The Neumann gap of a polyomino of 21 squares

· · · · A B · ·
· · · · C D · ·
· · · E F G H I
· · · J K L M ·
N O P Q R S T ·
· · U · · · · ·

With ∂ψ/∂n = 0 on the boundary of these 21 unit squares, the continuum −∇² has λ₁ = 0. Bound λ₂. Refine the bounds with high-order elements.

Bounds are rounded outwards (lower ones down, upper ones up). Widths come from the printed bounds.

Let m be the mean of ψ on a square. Over adjacent pairs, Σ(m − m′)² ≤ ∫|∇ψ|², and the variance within the squares is at most ∫|∇ψ|²/π². Adding the variances between and within them gives 1/λ₂ ≤ 1/a + 1/π², where a is the gap of the squares' graph Laplacian.

Dropping BD, DG, EJ, GL, HM, QR, RS and ST leaves a tree. Join every pair of squares by its path. By Cauchy–Schwarz, 21/a is at most the largest total length of the paths through one link.

link | smaller side | sizes | each side's summed distances to it | total length
FK | ABCDEFGHI | 9, 12 | 15, 28 | 9×12 + 12×15 + 9×28 = 540
JK | JNOPQU | 6, 15 | 13, 33 | 6×15 + 15×13 + 6×33 = 483
JQ | NOPQU | 5, 16 | 8, 48 | 5×16 + 16×8 + 5×48 = 448
PQ | NOPU | 4, 17 | 4, 64 | 4×17 + 17×4 + 4×64 = 392
CF | ABCD | 4, 17 | 4, 47 | 4×17 + 17×4 + 4×47 = 324
KL | LMST | 4, 17 | 4, 44 | 4×17 + 17×4 + 4×44 = 312
FG | GHI | 3, 18 | 3, 49 | 3×18 + 18×3 + 3×49 = 255
OP | NO | 2, 19 | 1, 82 | 2×19 + 19×1 + 2×82 = 221
GH | HI | 2, 19 | 1, 67 | 2×19 + 19×1 + 2×67 = 191
AC | AB | 2, 19 | 1, 65 | 2×19 + 19×1 + 2×65 = 187
LM | MT | 2, 19 | 1, 62 | 2×19 + 19×1 + 2×62 = 181
NO | N | 1, 20 | 0, 101 | 20 + 101 = 121
HI | I | 1, 20 | 0, 86 | 20 + 86 = 106
AB | B | 1, 20 | 0, 84 | 20 + 84 = 104
PU | U | 1, 20 | 0, 84 | 20 + 84 = 104
MT | T | 1, 20 | 0, 81 | 20 + 81 = 101
CD | D | 1, 20 | 0, 67 | 20 + 67 = 87
LS | S | 1, 20 | 0, 64 | 20 + 64 = 84
EF | E | 1, 20 | 0, 54 | 20 + 54 = 74
KR | R | 1, 20 | 0, 51 | 20 + 51 = 71

So a ≥ 7/180 and λ₂ ≥ 0.0387. The full Laplacian has the diagonal (2, 2, 3, 3, 2, 4, 4, 3, 1, 3, 4, 4, 3, 1, 2, 3, 3, 3, 3, 2, 1). With 0.128 taken off it, the pivots are 1.87, 1.34, 2.12, 1.20, 1.87, 2.51, 2.09, 2.39, 0.454, 2.15, 2.37, 2.18, 0.837, 0.872, 0.725, 1.49, 1.13, −1.05, 9.56, 2.47, 0.0016. Only R's is negative, so a > 0.128 and λ₂ ≥ 0.126. From above, try a bilinear ψ with these corner values:

 ·  ·  ·  · −9 −9 −9  ·  ·
 ·  ·  ·  · −8 −8 −8  ·  ·
 ·  ·  · −2 −4 −6 −7 −8 −8
 ·  ·  · −1 −2 −4 −6 −7 −8
24 22 17  7  1 −2 −5 −6  ·
24 22 16 12  3 −2 −4 −5  ·
 ·  · 15 16  ·  ·  ·  ·  ·

Summed from A to U, ∫|∇ψ|² = (6 + 6 + 64 + 16 + 28 + 48 + 28 + 12 + 4 + 280 + 76 + 52 + 12 + 24 + 184 + 354 + 420 + 106 + 40 + 12 + 52)/6 = 304, ∫ψ² = (2604 + 2604 + 1552 + 1900 + 196 + 600 + 1204 + 1770 + 2164 + 190 + 148 + 676 + 1302 + 19056 + 13432 + 6252 + 1398 + 52 + 400 + 906 + 7852)/36 = 3681/2 and ∫ψ = −3/4. Without its mean, ψ gives λ₂ ≤ 0.166. On triangles of diameter h, Crouzeix–Raviart elements with Liu's correction, and conforming linear ones, give these lower and upper bounds:

h | edges | lower | upper | width/upper | time
1 | 140 | 0.136 | 0.167 | 19% | 10 ms
1/2 | 532 | 0.144 | 0.157 | 8.3% | 20 ms
1/4 | 2072 | 0.1481 | 0.1529 | 3.1% | 50 ms
1/8 | 8176 | 0.1495 | 0.1515 | 1.3% | 0.4 s (also bounding λ₃ to λ₆)

The finest mesh also proves λ₃ ≥ ρ = 0.402. For a normalized trial state u of energy Λ < ρ and a field σ with div σ = −Λu and σ·n = 0 on the walls, let η² = ∫|σ − ∇u|². Lehmann–Goerisch gives 1/λ₂ ≤ 1/Λ + ρη²/(Λ²(ρ − Λ)).

degree | triangles | η² | lower | upper Λ | width/upper | time
2 | 84 | 0.0037 | 0.1473 | 0.1531 | 3.8% | 20 ms
3 | 228, graded | 4.7×10⁻⁵ | 0.150456 | 0.150532 | 0.050% | 40 ms
4 | 372, graded | 1.3×10⁻⁶ | 0.1504961 | 0.15049821 | 0.0014% | 80 ms